Chiral Rabi model with a Stark term: sixth level of a sector

A doublet (σz = ±1, σ₊ = σ₋† = |↑⟩⟨↓|) couples to untruncated oscillators a and b. In units of a's quantum,
H = a†a + b†b + 0.25σz − 0.1σz a†a + 1.5(aσ₊ + a†σ₋) + 1.5(b†σ₊ + bσ₋).
Enclose the sixth-lowest eigenvalue E among the states that H connects to |0,1,↓⟩ (no quanta in a, one in b).

Bounds are rounded outwards (lower ones down, upper ones up). Gaps come from the printed numbers.

aσ₊ annihilates |0,1,↓⟩, and b†σ₊ and a†σ₋ alternately generate |0,1,↓⟩, |0,2,↑⟩, |1,2,↓⟩, |1,3,↑⟩, |2,3,↓⟩, …. In this chain d(n) = ⟨n|H|n⟩ and β(n) = ⟨n−1|H|n⟩², counting sites from 0.
|j,j+1,↓⟩: d(2j) = j + (j+1) − 0.25 + 0.1j = 2.1j + 0.75, β(2j) = 2.25j.
|j,j+2,↑⟩: d(2j+1) = j + (j+2) + 0.25 − 0.1j = 1.9j + 2.25, β(2j+1) = 2.25(j+2).
Thus d = 0.75, 2.25, 2.85, 4.15, 4.95, 6.05, 7.05, 7.95, … and β = 0, 4.5, 2.25, 6.75, 4.5, 9, 6.75, 11.25, ….

For any weight q > 0, a link can lower the energy by at most qψ(n)² + (β/q)ψ(n−1)², by a completed square. So H ≥ diag R, with R(n) = d(n) − q(n) − β(n+1)/q(n+1) and q(0) = 0. For the tail, q(2j) = 0.9j and q(2j+1) = 0.75(j+2) give
R(2j) = 2.1j + 0.75 − 0.9j − 3 = 1.2j − 2.25,
R(2j+1) = 1.9j + 2.25 − 0.75(j+2) − 2.5 = 1.15j − 1.75.
Beyond site 17, R(n) ≥ R(18) = 8.55 ≥ x = 4.779, so there the pivots of H − x, eliminated inwards by p(n) = d(n) − x − β(n+1)/p(n+1), are at least q(n). From q(18) = 8.1, rounding down:
p(17): 12.671 − 20.25/8.1 → 10.171
p(16): 12.771 − 22.5/10.171 → 10.558
p(15): 10.771 − 18/10.558 → 9.066
p(14): 10.671 − 20.25/9.066 → 8.437
p(13): 8.871 − 15.75/8.437 → 7.004
p(12): 8.571 − 18/7.004 → 6.001
p(11): 6.971 − 13.5/6.001 → 4.721
p(10): 6.471 − 15.75/4.721 → 3.134
p(9): 5.071 − 11.25/3.134 → 1.481
p(8): 4.371 − 13.5/1.481 → −4.745
p(7): 3.171 + 9/4.745 → 5.067
p(6): 2.271 − 11.25/5.067 → 0.05
p(5): 1.271 − 6.75/0.05 → −133.729
p(4): 0.171 + 9/133.729 → 0.238
p(3): −0.629 − 4.5/0.238 → −19.537
p(2): −1.929 + 6.75/19.537 → −1.584
p(1): −2.529 + 2.25/1.584 → −1.109
p(0): −4.029 + 4.5/1.109 → 0.028
With five negative pivots, Sylvester's law of inertia allows at most five levels below x, so E ≥ 4.779.

Cutting the chain after site 17 can only raise each level (Ritz). At x = 4.781, rounding up:
p(17): 12.669 → 12.669
p(16): 12.769 − 22.5/12.669 → 10.994
p(15): 10.769 − 18/10.994 → 9.132
p(14): 10.669 − 20.25/9.132 → 8.452
p(13): 8.869 − 15.75/8.452 → 7.006
p(12): 8.569 − 18/7.006 → 6
p(11): 6.969 − 13.5/6 → 4.719
p(10): 6.469 − 15.75/4.719 → 3.132
p(9): 5.069 − 11.25/3.132 → 1.478
p(8): 4.369 − 13.5/1.478 → −4.764
p(7): 3.169 + 9/4.764 → 5.059
p(6): 2.269 − 11.25/5.059 → 0.046
p(5): 1.269 − 6.75/0.046 → −145.47
p(4): 0.169 + 9/145.47 → 0.231
p(3): −0.631 − 4.5/0.231 → −20.111
p(2): −1.931 + 6.75/20.111 → −1.595
p(1): −2.531 + 2.25/1.595 → −1.12
p(0): −4.031 + 4.5/1.12 → −0.013
Six are negative, so E < 4.781.

Likewise, with more digits and enough sites to converge, for levels 1 to 7:
level | uncoupled | lower | upper
1 | 0.75 | −1.1112 | −1.1111
2 | 2.25 | 0.2249 | 0.2250
3 | 2.85 | 1.6303 | 1.6304
4 | 4.15 | 3.0312 | 3.0313
5 | 4.95 | 3.9323 | 3.9324
6 | 6.05 | 4.7801 | 4.7802
7 | 7.05 | 6.0390 | 6.0391
Levels 5 and 6 stay at least 0.847 apart.

Levels 5 to 7 have the mean spacing D ≈ 1.05. Each row is a separate certificate, whose pivots keep more digits than the worked ones.
last site kept | lower (pivots) | upper (chain cut there) | gap/D | time
5 | 1.35 (tail) | 9.10 | 7.4 | 4 ms
7 | 2.55 (tail) | 6.55 | 3.8 | 4 ms
10 | 4.00 (tail) | 5.23 | 1.2 | 4 ms
13 | 4.768 | 4.803 | 0.033 | 5 ms
17 | 4.780142 | 4.780203 | 5.8e-5 | 6 ms
21 | 4.780169268 | 4.780169282 | 1.3e-8 | 5 ms
(tail): set by the least R further out.

The uncertified eigenvector's largest weights are 17% on |5,6,↓⟩, 15% on |4,6,↑⟩ and 14% on |3,4,↓⟩, with ⟨a†a⟩ ≈ 3.40, ⟨b†b⟩ ≈ 4.82 and ⟨σz⟩ ≈ −0.147.